The order of the levels of a one-electron model of P⁺

In the continuum in three dimensions, H = −½∇² + V(r) in atomic units, with V(r) = −(2 + 13/(1 + 2.3(e^(1.4r) − 1)))/r. The parameters are round model values. A level's label starts with its number of radial nodes plus ℓ + 1. In what order do the bound levels come, as 14 spin-½ particles fill them, and how short a proof does each step have?

Bounds are rounded outwards (lower ones down, upper ones up), and each staircase's heights away from the curve that it bounds, sometimes with an extra margin. Gaps between levels come from the printed numbers.

At a fixed energy ε, w = √r times the radial function obeys w″ = Qw in the variable ln r, with Q = (ℓ + ½)² + 2r²(V − ε). By Sturm's theorem its zeros count the sector's levels below ε, and raising Q can only remove zeros. So a staircase above Q can prove that one level is below ε, and a staircase below Q that the next is above. The table lists consecutive levels from a validated integration, with the running number of states. It then gives the gap to the next level, between the middles of their intervals and relative to the lower one's binding energy, a separating ε, and the fewest steps found for the two staircases, with at most 60 each and round radii.

level | E between | states | gap | ε | steps
1s | −78.81 and −78.80 | 2 | 90% | −29 | 5 + 4
2s | −7.600 and −7.599 | 4 | 22% | −6.4 | 40 + 40
2p | −5.954 and −5.953 | 10 | 83% | −3 | 7 + 7
3s | −1.017 and −1.016 | 12 | 33% | −0.8 | 30 + 25
3p | −0.6798 and −0.6797 | 18 | 53% | −0.43 | 9 + 14
4s | −0.3191 and −0.3190 | 20 | 15% | −0.29 | 45 + 11
3d | −0.2712 and −0.2711 | 30 | 8.5% | −0.264 | 41 + 40
4p | −0.2481 and −0.2480 | 36 | 35% | −0.2 | 14 + 18
5s | −0.1614 and −0.1613 | 38 | – | – | –
In this model the 14 particles leave four places free in 3p.

Two of these pairs of staircases are written out below. On a step of height ±k², let a be k times its length in ln r. Then y = w′/w becomes k(y + k tanh a)/(k + y tanh a) for +k², and k(y − k tan a)/(k + y tan a) for −k². A finite first step starts w at y = k, and the last step adds a zero if it's entered with y < −k. A wall is an infinitely high step, which starts w at zero or ends the count. Each row gives the radius where a step ends, its height (proved in interval arithmetic), a, the new y and the zeros so far. The proof itself uses unrounded a and y.

For 3p < −0.43, Q = 2.25 − 4r + 0.86r² − 260r/(23e^(1.4r) − 13), and a staircase above Q must give at least two zeros:
r | height | a | y | zeros
0.105 | 2.26 | – | 1.503 | 0
0.19 | −0.16 | 0.2372 | 0.7370 | 0
0.29 | −1.38 | 0.4967 | 0.07474 | 0
0.49 | −2.34 | 0.8024 | −1.435 | 0
2.35 | −3.4 | 2.891 | −0.8028 | 1
3.2 | −2.15 | 0.4527 | −2.066 | 1
4.3 | 0.84 | 0.2708 | −4.515 | 1
6.8 | 14.82 | 1.764 | 8.354 | 2
∞ | wall | – | – | 2

For 4s > −0.43, Q = 0.25 − 4r + 0.86r² − 260r/(23e^(1.4r) − 13), and a staircase below Q must give at most three zeros:
r | height | a | y | zeros
0.004 | 0.13 | – | 0.3606 | 0
0.0105 | −0.06 | 0.2364 | 0.2226 | 0
0.017 | −0.24 | 0.2361 | 0.09445 | 0
0.0265 | −0.49 | 0.3108 | −0.1249 | 0
0.038 | −0.78 | 0.3183 | −0.4363 | 0
0.055 | −1.18 | 0.4016 | −1.082 | 0
0.084 | −1.78 | 0.5650 | −3.970 | 0
0.23 | −3.82 | 1.969 | 0.1167 | 1
0.34 | −4.7 | 0.8474 | −2.204 | 1
2.8 | −6.15 | 5.229 | 0.8437 | 3
3.7 | −4.85 | 0.6138 | −0.5575 | 3
4.7 | −3.02 | 0.4157 | −1.543 | 3
6.2 | 0.37 | 0.1685 | −2.501 | 3
∞ | 8.49 | – | k ≈ 2.914 | 3

For 4p < −0.2, Q = 2.25 − 4r + 0.4r² − 260r/(23e^(1.4r) − 13), and a staircase above Q must give at least three zeros:
r | height | a | y | zeros
0.072 | 2.26 | – | 1.503 | 0
0.125 | 0.46 | 0.3741 | 0.9739 | 0
0.185 | −0.5 | 0.2772 | 0.5551 | 0
0.255 | −1.33 | 0.3701 | 0.09077 | 0
0.36 | −2.08 | 0.4973 | −0.6693 | 0
0.94 | −2.87 | 1.626 | 3.680 | 1
1.5 | −4.51 | 0.9925 | 0.1168 | 1
3.6 | −5.08 | 1.973 | 6.162 | 2
6.2 | −7.18 | 1.457 | −0.8172 | 2
7.2 | −5.81 | 0.3604 | −1.978 | 2
8.4 | −3.12 | 0.2723 | −3.596 | 2
10 | 2.26 | 0.2621 | −8.299 | 2
15 | 32.26 | 2.303 | 6.320 | 3
∞ | wall | – | – | 3

For 5s > −0.2, Q = 0.25 − 4r + 0.4r² − 260r/(23e^(1.4r) − 13), and a staircase below Q must give at most four zeros:
r | height | a | y | zeros
0.004 | 0.13 | – | 0.3606 | 0
0.0098 | −0.04 | 0.1792 | 0.2445 | 0
0.017 | −0.24 | 0.2699 | 0.09576 | 0
0.0265 | −0.49 | 0.3108 | −0.1236 | 0
0.038 | −0.78 | 0.3183 | −0.4347 | 0
0.056 | −1.2 | 0.4248 | −1.134 | 0
0.085 | −1.8 | 0.5599 | −4.198 | 0
0.205 | −3.58 | 1.666 | 0.6450 | 1
0.275 | −4.26 | 0.6063 | −0.6462 | 1
0.39 | −5.05 | 0.7851 | −4.059 | 1
1.25 | −6.85 | 3.048 | −3.332 | 2
2.95 | −8.62 | 2.521 | −0.6808 | 3
7.2 | −9.81 | 2.795 | 0.4186 | 4
8.6 | −7.82 | 0.4969 | −1.015 | 4
10 | −4.57 | 0.3224 | −2.056 | 4
12 | 0.24 | 0.08932 | −3.213 | 4
16 | 9.84 | 0.9024 | −3.631 | 4
∞ | 38.64 | – | k ≈ 6.216 | 4